Error bounds on the occupation of π₅ in chlorobenzene

Chlorobenzene, C₆H₅Cl, is the planar ring C(Cl)–CH–CH–CH–CH–CH, numbered 1 to 6 in that order, with Cl7 on C1. The ring atoms lie on a circle in the yz plane, with z pointing from its centre to C1 and numbers increasing from +z towards +y, and outside bonds are radial. Its bonds, and their symmetric copies, are C1–C2 = 1.40, C2–C3 = 1.40, C3–C4 = 1.40, C1–Cl7 = 1.75 and C–H = 1.09 Å. Ĥ is the Coulomb Hamiltonian of 8 π electrons (50 more are frozen) in 7 orbitals: π₁² π₂² π₃² π₄² of Hartree–Fock (RHF) in cc-pVDZ, and the 3 virtual π combinations closest to the STO-3G space. Its rounded integrals define a finite-basis problem, not the continuum one. Energies are in mEh, with totals counted from E(RHF) = −689.641 Eh. The Fock levels are π₁ −540 (26% each on C1 and Cl7), π₂ −467 (58% on Cl7), π₃ −349, π₄ −335 (29% on C4), π₅ 219, π₆ 224 and π₇ 445. Percentages are uncertified weights of orbitals on atoms and, below, of vectors in excitations i → a of the RHF determinant (only the largest are listed).

ψ is the lowest of 260 ¹A₁ states (in C₂v), and A is the occupation of π₅, the number of electrons in that orbital. Operators are projected on these states. Atomic orbitals are the valence STO-3G functions, projected on the active orbitals and Löwdin-orthogonalized. Enclose ⟨A⟩ in ψ from the means E, a and standard deviations σ, Δ of Ĥ, A in trial states φ: configuration interaction truncated by excitation rank. A sharp floor under the second level may be used. Bounds are rounded outwards. Widths are taken from the printed bounds; other table entries, intermediate steps and diagnostics use unrounded values.

As an exception, ratios quoted in the text come from the printed numbers. Bounds on sin θ are rounded up, and the worst-case cos θ down.

The one-electron matrix of A has the rounded eigenvalues 0 (×6), 1. Filling the unrounded ones from either end with 4 pairs gives A₋ = 0 ≤ A ≤ A₊ = 2. The determinant is an eigenstate of A, with Δ = 0, and its σ² = 227² is 18% π₃ π₄ → π₅ π₆, 13% π₃² → π₆² and 9.6% π₄² → π₅². The second ¹A₁ level (18% π₂ → π₅), rounded down, is β = 306. A verified Cholesky factorization of Ĥ − β plus a rank-one term proves that only ψ lies below it (this step needs the whole matrix, and is not timed below).

Write ψ = φ cos θ + χ sin θ, with χ ⊥ φ. Any admixture of levels above β adds to the spread of φ's energy, so (Temple, Eckart) tan θ ≤ σ/(β − E), which for CISD is 73.91/(306 + 63.2): at worst, sin θ = 0.1963 and cos θ = 0.9805. If B ⪰ 0 has mean b in φ, Cauchy–Schwarz gives ⟨B⟩ ≥ ⟨ψ|B|φ⟩²/b ≥ (b cos θ − Δ sin θ)²/b for a positive bracket (Weinhold). Here a = 0.067 and Δ = 0.3126. For B = A the bracket is 0.067×0.9805 − 0.3126×0.1963 = 0.004, which adds next to nothing to A₋. For B = 2 − A the bracket is 1.933×0.9805 − 0.3126×0.1963 = 1.834, so ⟨A⟩ ≤ 2 − 1.834²/1.933 ≈ 0.26.

The same steps for each trial state, with the milliseconds taken to find it, give:
φ | dimension | ms | E | σ | a | Δ | sin θ ≤ | lower | upper
RHF | 1 | <0.1 | 0.0 | 227 | 0.000 | 0 | 0.596 | A₋ | 0.71
CISD | 51 | 0.4 | −63.2 | 73.9 | 0.067 | 0.313 | 0.197 | A₋ | 0.26
CISDT | 134 | 1 | −64.1 | 67.2 | 0.070 | 0.318 | 0.179 | A₋ | 0.25
CISDTQ | 222 | 3 | −67.2 | 8.87 | 0.080 | 0.340 | 0.0238 | 0.064 | 0.097
CISDTQ5 | 253 | 6 | −67.2 | 8.75 | 0.080 | 0.340 | 0.0235 | 0.064 | 0.097

The width at CISDTQ5 is 41% of 0.0797, the distance from RHF's 0 to the uncertified true 0.0797.

Diagonalization (uncertified) gives E₀ = −67.23 and ⟨A⟩ = 0.0797, and locates the slack. For some of the trial states, the table compares the bound on sin θ that an exact E₀ would allow with the true value, and then shows what the error χ is made of and how much it changes ⟨A⟩:
φ | E − E₀ | Eckart's √((E − E₀)/(β − E₀)) | true sin θ | χ | cosine of χ and (A − a)φ | linear term, sin 2θ ⟨χ, Aφ⟩ | ⟨A⟩ − a
CISD | 4.0 | 0.11 | 0.059 | 65% quadruples | 0.23 | 0.0086 | 0.013
CISDT | 3.1 | 0.092 | 0.050 | 90% quadruples | 0.21 | 0.0066 | 0.010
CISDTQ | 0.032 | 0.0093 | 0.0036 | 95% 6-fold excitations | 0.050 | 0.00012 | 0.00015
CISDTQ5 | 0.031 | 0.0091 | 0.0036 | 98% 6-fold excitations | 0.049 | 0.00012 | 0.00014

At CISDT, the bound on sin θ is 3.6 times the truth: it allows for an error only 373 above E₀, while the root-mean-square excitation is 1360. For CISDT, (A − a)φ is 94% doubles and χ mainly quadruples, and taking the two as parallel overstates the linear term 4.8-fold.

With CISDTQ5's sin θ ≤ 0.0235, other observables are bounded too:
observable | range | RHF | a | Δ | lower | upper
quadrupole moment Θ_xx, ½Σq(3x² − r²) over all charges q, about the centre of nuclear charge (in ea₀²) | [−23.3, 16.2] | −5.96 | −5.72 | 3.84 | −5.91 | −5.52
π population of C2, the number of electrons in its atomic orbital, averaged over its C₂v images | [0, 2] | 1.007 | 1.006 | 0.430 | 0.985 | 1.027